The second gap of the optical superlattice 1.5 cos 4x − 3 cos 6x

An atom on the infinite line has H = −d²/dx² + V with V = 1.5 cos 4x − 3 cos 6x, of period π, in recoil units. Bound the gap between bands 2 and 3.

Bounds are rounded outwards (lower ones down, upper ones up). Percentages, and bounds on the gap for this V, come from the printed numbers.

V is even, so by Floquet theory gap n lies between the levels aₙ and bₙ that grow out of cos nx and sin nx. Here they are a₂ and b₂, of period π. Subdividing the period proves V ≥ v = −3.87, against −4.5 from the amplitudes alone.

a₂ is the second level among 1, cos 2x, cos 4x, …, where
V × 1 = 1.5 cos 4x − 3 cos 6x
V cos 2x = 0.75 cos 2x − 1.5 cos 4x + 0.75 cos 6x − 1.5 cos 8x
V cos 4x = 0.75 − 1.5 cos 2x + 0.75 cos 8x − 1.5 cos 10x
Twice the mean of f(H − E)g, for f and g up to cos 4x, is the matrix

  [−2E, 0, 1.5]
  [0, 4.75 − E, −1.5]
  [1.5, −1.5, 16 − E]

At E = 4.558 its pivots in Gaussian elimination (exact in sign) are −9.12, 0.192 and −0.0299. As two are negative, min–max gives a₂ < 4.558. On the omitted waves H − E ≥ q² + v − E, where q ≥ 6 is the wave number. So the Schur complement is at least the matrix minus Σ uuᵀ/(q² + v − E), with u each wave's column of couplings. For the lower bound take E = 4.506:

omitted | u | denominator
cos 6x | (−3, 0.75, 0) | 36 − 3.87 − 4.506 = 27.624
cos 8x | (0, −1.5, 0.75) | 64 − 3.87 − 4.506 = 55.624
cos 10x | (0, 0, −1.5) | 100 − 3.87 − 4.506 = 91.624

The entries that change are
(1, 1): −9.012 − 9/27.624 ≈ −9.3378036
(1, 2): 0 + 2.25/27.624 ≈ 0.0814509
(2, 2): 0.244 − 0.5625/27.624 − 2.25/55.624 ≈ 0.1831871
(2, 3): −1.5 + 1.125/55.624 ≈ −1.4797749
(3, 3): 11.494 − 0.5625/55.624 − 2.25/91.624 ≈ 11.4593306

The pivots become −9.34, 0.184 and 0.00257. As only one is negative, a₂ ≥ 4.506.

b₂ is the lowest level among sin 2x, sin 4x, sin 6x, …, where
V sin 2x = −0.75 sin 2x + 1.5 sin 4x + 0.75 sin 6x − 1.5 sin 8x
V sin 4x = 1.5 sin 2x + 0.75 sin 8x − 1.5 sin 10x
V sin 6x = 0.75 sin 2x + 0.75 sin 10x − 1.5 sin 12x
Up to sin 6x the matrix is

  [3.25 − E, 1.5, 0.75]
  [1.5, 16 − E, 0]
  [0.75, 0, 36 − E]

At E = 3.06 its pivots are 0.190, 1.10 and −1.95. As one is negative, b₂ < 3.06. For the lower bound take E = 3.015:

omitted | u | denominator
sin 8x | (−1.5, 0.75, 0) | 64 − 3.87 − 3.015 = 57.115
sin 10x | (0, −1.5, 0.75) | 100 − 3.87 − 3.015 = 93.115
sin 12x | (0, 0, −1.5) | 144 − 3.87 − 3.015 = 137.115

The entries that change are
(1, 1): 0.235 − 2.25/57.115 ≈ 0.195606
(1, 2): 1.5 + 1.125/57.115 ≈ 1.519697
(2, 2): 12.985 − 0.5625/57.115 − 2.25/93.115 ≈ 12.950988
(2, 3): 0 + 1.125/93.115 ≈ 0.012082
(3, 3): 32.985 − 0.5625/93.115 − 2.25/137.115 ≈ 32.962549

The pivots become 0.196, 1.14 and 0.536. As none is negative, b₂ ≥ 3.015.

So 1.446 ≤ a₂ − b₂ ≤ 1.543. With other numbers of waves in each sector:

waves | b₂ | a₂ | uncertainty/gap | time
2 | [3.012, 3.076] | [4.41, 4.76] | 28% | 2 ms
3 | [3.015, 3.060] | [4.506, 4.558] | 6.5% | 2 ms
4 | [3.01801, 3.01832] | [4.507, 4.544] | 2.5% | 2 ms
5 | [3.018026, 3.018057] | [4.51014, 4.51062] | 0.034% | 2 ms
6 | [3.0180275, 3.0180361] | [4.510167, 4.510192] | 0.0023% | 2 ms
7 | [3.01802772, 3.01802775] | [4.5101678, 4.5101740] | 0.00042% | 2 ms

The gap therefore lies in [1.49214005, 1.49214628]. Against a₂ ≈ 4.51017, the upper bound from three waves, 4.55752, is 0.04735 too high and the lower one, 4.50603, is 0.00414 too low. Using the smallest denominator throughout would leave it 0.04033 too low. Aronszajn's projection of V − v on the same waves leaves it 0.00279 too low.

Perturbatively, a₂ − b₂ is about twice the amplitude for scattering from wave number −2 to 2. Keeping only forward steps:
−2 → 2: 0.75
Twice that is about 1.50, which is 1.01 times the true value.

Changing one amplitude:

amplitude of cos 6x | a₂ − b₂
3 | [1.49, 1.50]
0 | [1.49, 1.50]
−1.5 | [1.49, 1.50]
−3 | [1.49, 1.50]
−6 | [1.47, 1.48]
−9 | [1.46, 1.47]